Charge transfer with three strictly correlated electrons on 6 sites of a square lattice

A finite lattice model has three electrons, at most one per site. The sites are A (0,0), B (0,1), C (2,0), D (3,0), E (2,1), F (3,1):

  A   C D
  B   E F

The Coulomb pair energy 60/r is rounded to w = 60, 42, 30, 27, 20, 19 at squared distances r² = 1, 2, 4, 5, 9, 10. For 0 ≤ x ≤ 0.8 the mean occupations are ρ = A 0.1 + x, B 0.5, C 0.8 − x, D 0.9 − x, E x, F 0.7. A plan is a mixture of configurations (lists of occupied sites) with these means, and V(x) is the least mean repulsion of any plan.

The pair energies are
   B  C  D  E  F
A 60 30 20 27 19
B    27 19 30 20
C       60 60 42
D          42 60
E             60

Lower bounds. For a potential u on the sites, let c be the least of repulsion minus summed u over the 20 configurations. Averaging over a plan gives V(x) ≥ c + Σ u_i ρ_i(x), a line of slope u_A + u_E − u_C − u_D. Each u below is optimal at the stated x, and a configuration that attains c is in brackets.
1. At x = 0, u = (0, 0, 63, 73, 46, 56) has c = 89 − 119 = −30 (ADE) and Σuρ = 155.3 − 90x, so V ≥ 125.3 − 90x.
2. At x = 0.8, u = (26, 28, 16, 0, 35, 17) has c = 117 − 89 = 28 (ABE) and Σuρ = 41.3 + 45x, so V ≥ 69.3 + 45x.
3. Lines 1 and 2 cross at x ≈ 0.41, where u = (10, 10, 0, 10, 17, 27) has c = 99 − 47 = 52 (ABF) and Σuρ = 33.9 + 17x, so V ≥ 85.9 + 17x.
4. Lines 1 and 3 cross at x ≈ 0.37, where u = (0, 0, 46, 56, 63, 73) has c = 89 − 119 = −30 (ADE) and Σuρ = 138.3 − 39x, so V ≥ 108.3 − 39x.
5. Lines 2 and 3 cross at x ≈ 0.59, where u = (10, 12, 0, 10, 19, 27) has c = 99 − 49 = 50 (ABF) and Σuρ = 34.9 + 19x, so V ≥ 84.9 + 19x.
6. Lines 1 and 4 cross at x ≈ 0.33, where u = (0, 0, 63, 73, 63, 73) has c = 89 − 136 = −47 (ADE) and Σuρ = 167.2 − 73x, so V ≥ 120.2 − 73x.

Upper bounds. At both ends, and wherever the highest line changes, a plan attains it:
x = 0: 0.4 CDF + 0.3 BCD + 0.1 ADF + 0.1 BCF + 0.1 BDF costs 0.4·162 + 0.3·106 + 0.1·99 + 0.1·89 + 0.1·99 = 125.3.
Lines 1 and 6, x = 5.1/17 = 0.3: 0.4 BCF + 0.3 ADE + 0.1 ADF + 0.1 BDF + 0.1 CDF costs 0.4·89 + 0.3·89 + 0.1·99 + 0.1·99 + 0.1·162 = 98.3.
Lines 6 and 4, x = 11.9/34 = 0.35: 0.45 BCF + 0.3 ADE + 0.15 ADF + 0.05 BDF + 0.05 DEF costs 0.45·89 + 0.3·89 + 0.15·99 + 0.05·99 + 0.05·162 = 94.65.
Lines 4 and 3, x = 22.4/56 = 0.4: 0.4 BCF + 0.3 ADE + 0.1 ADF + 0.1 AEF + 0.1 BDF costs 0.4·89 + 0.3·89 + 0.1·99 + 0.1·106 + 0.1·99 = 92.7.
Lines 3 and 5, x = 1/2 = 0.5: 0.3 ADE + 0.3 BCF + 0.2 AEF + 0.1 ABF + 0.1 BDF costs 0.3·89 + 0.3·89 + 0.2·106 + 0.1·99 + 0.1·99 = 94.4.
Lines 5 and 2, x = 15.6/26 = 0.6: 0.3 AEF + 0.2 ABF + 0.2 ADE + 0.2 BCF + 0.1 BDE costs 0.3·106 + 0.2·99 + 0.2·89 + 0.2·89 + 0.1·91 = 96.3.
x = 0.8: 0.5 AEF + 0.2 ABE + 0.2 ABF + 0.1 BDE costs 0.5·106 + 0.2·117 + 0.2·99 + 0.1·91 = 105.3.
Mixing neighbouring plans attains it in between, so V is exact throughout. Its greatest sag below its end-to-end chord is 22.6, and relative to that the largest gap was 22% with 2 lines, 7.9% with 3 and 2.5% with 4 or 5.

At a kink two potentials are optimal, so their difference stops a combination of counts n from fluctuating:
x | slope | in every optimal plan
0.3 | −90 → −73 | n(EF) = 1
0.35 | −73 → −39 | n(CD) = 1
0.4 | −39 → 17 | n(AB) = 1
0.5 | 17 → 19 | n(BE) = 1
0.6 | 19 → 45 | n(DF) = 1
For any bias b between −39 and 17, V(x) − bx is least at x = 0.4.